Second-order bounds on the dipole moment μ_z of 4-pyrone

4-Pyrone, C₅H₄O₂, is the planar ring O–CH–CH–C(O)–CH–CH, numbered 1 to 6 in that order, with O7 on C4. The ring atoms lie on a circle in the yz plane, with z pointing from its centre to O1 and numbers increasing from +z towards +y, and outside bonds are radial. Its bonds, and their symmetric copies, are O1–C2 = 1.34, C2–C3 = 1.36, C3–C4 = 1.47, C4–O7 = 1.23 and C–H = 1.09 Å. Ĥ is the Coulomb Hamiltonian of 8 π electrons (42 more are frozen) in 7 orbitals: π₁² π₂² π₃² π₄² of Hartree–Fock (RHF) in cc-pVDZ, and the 3 virtual π combinations closest to the STO-3G space. Its rounded integrals define a finite-basis problem, not the continuum one. Energies are in Eh, with totals counted from E(RHF) = −341.382 Eh. The Fock levels are π₁ −0.670 (66% on O1), π₂ −0.529 (44% on O7), π₃ −0.401 (26% each on C2 and C6), π₄ −0.352 (27% on O7), π₅ 0.179 (28% on C4), π₆ 0.224 (26% each on C3 and C5) and π₇ 0.413 (34% on C4). Percentages are uncertified weights of orbitals on atoms and, below, of vectors in excitations i → a of the RHF determinant (only the largest are listed).

ψ is the lowest of 260 ¹A₁ states (in C₂v), and A is the dipole moment μ_z, Σqz over all charges q, about the centre of nuclear charge (in D). Operators are projected on these states. Enclose ⟨A⟩ in ψ with a width quadratic in the error of the trial states φ: the normalized Møller–Plesset wavefunctions through a given order. A sharp floor under the second level may be used. Bounds are rounded outwards. Widths are taken from the printed bounds; other table entries, intermediate steps and diagnostics use unrounded values.

As exceptions, shares of the width and ratios quoted in the text come from the printed numbers. The bound s on the sine of φ's angle to ψ is rounded up.

The one-electron matrix of A has the rounded eigenvalues −8.18, −5.08, −5.02, 1.25, 1.36, 5.21, 10.92, and the frozen electrons add 5.70. Filling the unrounded ones from either end with 4 pairs gives A₋ = −28.4 ≤ A ≤ A₊ = 43.2. The second ¹A₁ level (67% π₄ → π₅), rounded down, is β = 0.242. A verified Cholesky factorization of Ĥ − β plus a rank-one term proves that only ψ lies below it (this step needs the whole matrix, and is not timed below). Let E and a be the means in φ, r = (Ĥ − E)φ, σ = ‖r‖ and f = (A − a)φ. By Temple and Eckart, the sine of φ's angle to ψ is at most s = σ/√(σ² + (β − E)²).

For x ⊥ φ, subtracting [Ĥ, |x⟩⟨φ| − |φ⟩⟨x|] from A leaves ⟨A⟩ unchanged since ψ is an eigenstate (the hypervirial theorem). In φ, the mean becomes a′ = a − 2⟨r, x⟩ and the spread ρ = ‖f − Kx‖, where K is Ĥ − E projected off φ. Splitting ψ along and across φ then puts ⟨A⟩ between a′ ∓ 2sρ + s²(A∓ − a′ ∓ 2σ‖x‖), and solving Kx ≈ f removes the term linear in s.

Order 4 has E = −0.0733 and σ = 0.01623, so s = 0.01623/√(0.01623² + 0.3153²) ≈ 0.052. It has a = 3.483, ‖f‖ = 6.762 and ⟨r, f⟩ = 0.0249. On f, K has mean 0.40488 and root mean square 0.41635, so the best multiple is x = (0.40488/0.41635²) f = 2.34 f, with ρ = 6.762×√(1 − (0.40488/0.41635)²) ≈ 1.58. With x minimizing ρ among m vectors f, Kf, …:
m | ms | ρ | ‖x‖ | a′ | 2sρ | lower | upper
0 | – | 6.76 | 0 | 3.483 | 0.695 | 2.7 | 4.3
1 | 2 | 1.58 | 15.8 | 3.367 | 0.162 | 3.11 | 3.64
2 | 6 | 0.724 | 17.1 | 3.332 | 0.0745 | 3.17 | 3.52
4 | 10 | 0.247 | 17.7 | 3.322 | 0.0254 | 3.21 | 3.46
8 | 15 | 0.0231 | 17.8 | 3.321 | 0.00238 | 3.23 | 3.44
16 | 20 | 0.000105 | 17.8 | 3.321 | 1.07×10⁻⁵ | 3.23 | 3.43

At m = 8 the bounds are 3.321 − 0.00238 − 0.00264×(31.72 + 0.58) and 3.321 + 0.00238 + 0.00264×(39.88 + 0.58). The two terms in ρ are then 2.3% of the width, against 87% at m = 0. The last x is 70% π₄ → π₅ and 14% π₃ → π₆, and its largest contributions to a′ − a are −0.040 (π₄ → π₅), −0.014 (π₃ π₄ → π₅ π₆) and −0.014 (π₃² π₄ → π₅ π₆²).

Diagonalization gives 3.3208, from which these errors are counted. Each row uses the first m within 15% of its best width, and the last column divides its width by 1.04, the distance from RHF's 4.36 to the uncertified true 3.32 (A₋ or A₊ marks a bound no better than that):
φ | dimension | σ | s | error of a | of the last a′ | width at m = 0 | m used | lower | upper | relative width
RHF | 1 | 0.248 | 0.716 | 1.0 | −0.22 | 60 | 1 | −22 | 34 | 54
order 1 | 51 | 0.104 | 0.328 | 0.96 | −0.038 | 18 | 4 | −0.9 | 8.4 | 8.9
order 2 | 222 | 0.0528 | 0.167 | 0.59 | −0.0038 | 6.7 | 4 | 2.2 | 4.7 | 2.4
order 3 | 260 | 0.0289 | 0.0915 | 0.32 | 0.00065 | 3.2 | 8 | 3.04 | 3.67 | 0.61
order 4 | 260 | 0.0162 | 0.0514 | 0.16 | 0.00044 | 1.6 | 8 | 3.23 | 3.44 | 0.20
order 6 | 260 | 0.00496 | 0.0158 | 0.037 | 5.0×10⁻⁵ | 0.45 | 8 | 3.312 | 3.332 | 0.019
order 8 | 260 | 0.00137 | 0.00435 | 0.0067 | 5.4×10⁻⁶ | 0.13 | 16 | 3.3202 | 3.3216 | 0.0013

From order 1 to order 8, s falls 75-fold, the plain width 140-fold and the corrected one 6600-fold. The RHF value, 4.36134, is first excluded by order 3, and order 8 proves that correlation in this space lowers ⟨A⟩ by 1.0397 to 1.0412 D. ⟨A⟩ is positive, as order 2 is the first to prove. Of the uncertified shift, −1.04, changes of occupation (chiefly π₂ −0.043, π₃ −0.066, π₄ −0.066, π₅ +0.078 and π₆ +0.068) supply −0.15. The other −0.89 is off-diagonal, A_pq times the density matrix, with its largest terms from π₄–π₅ (2×4.50×(−0.0654) ≈ −0.59) and π₂–π₄ (2×4.45×(−0.0108) ≈ −0.096).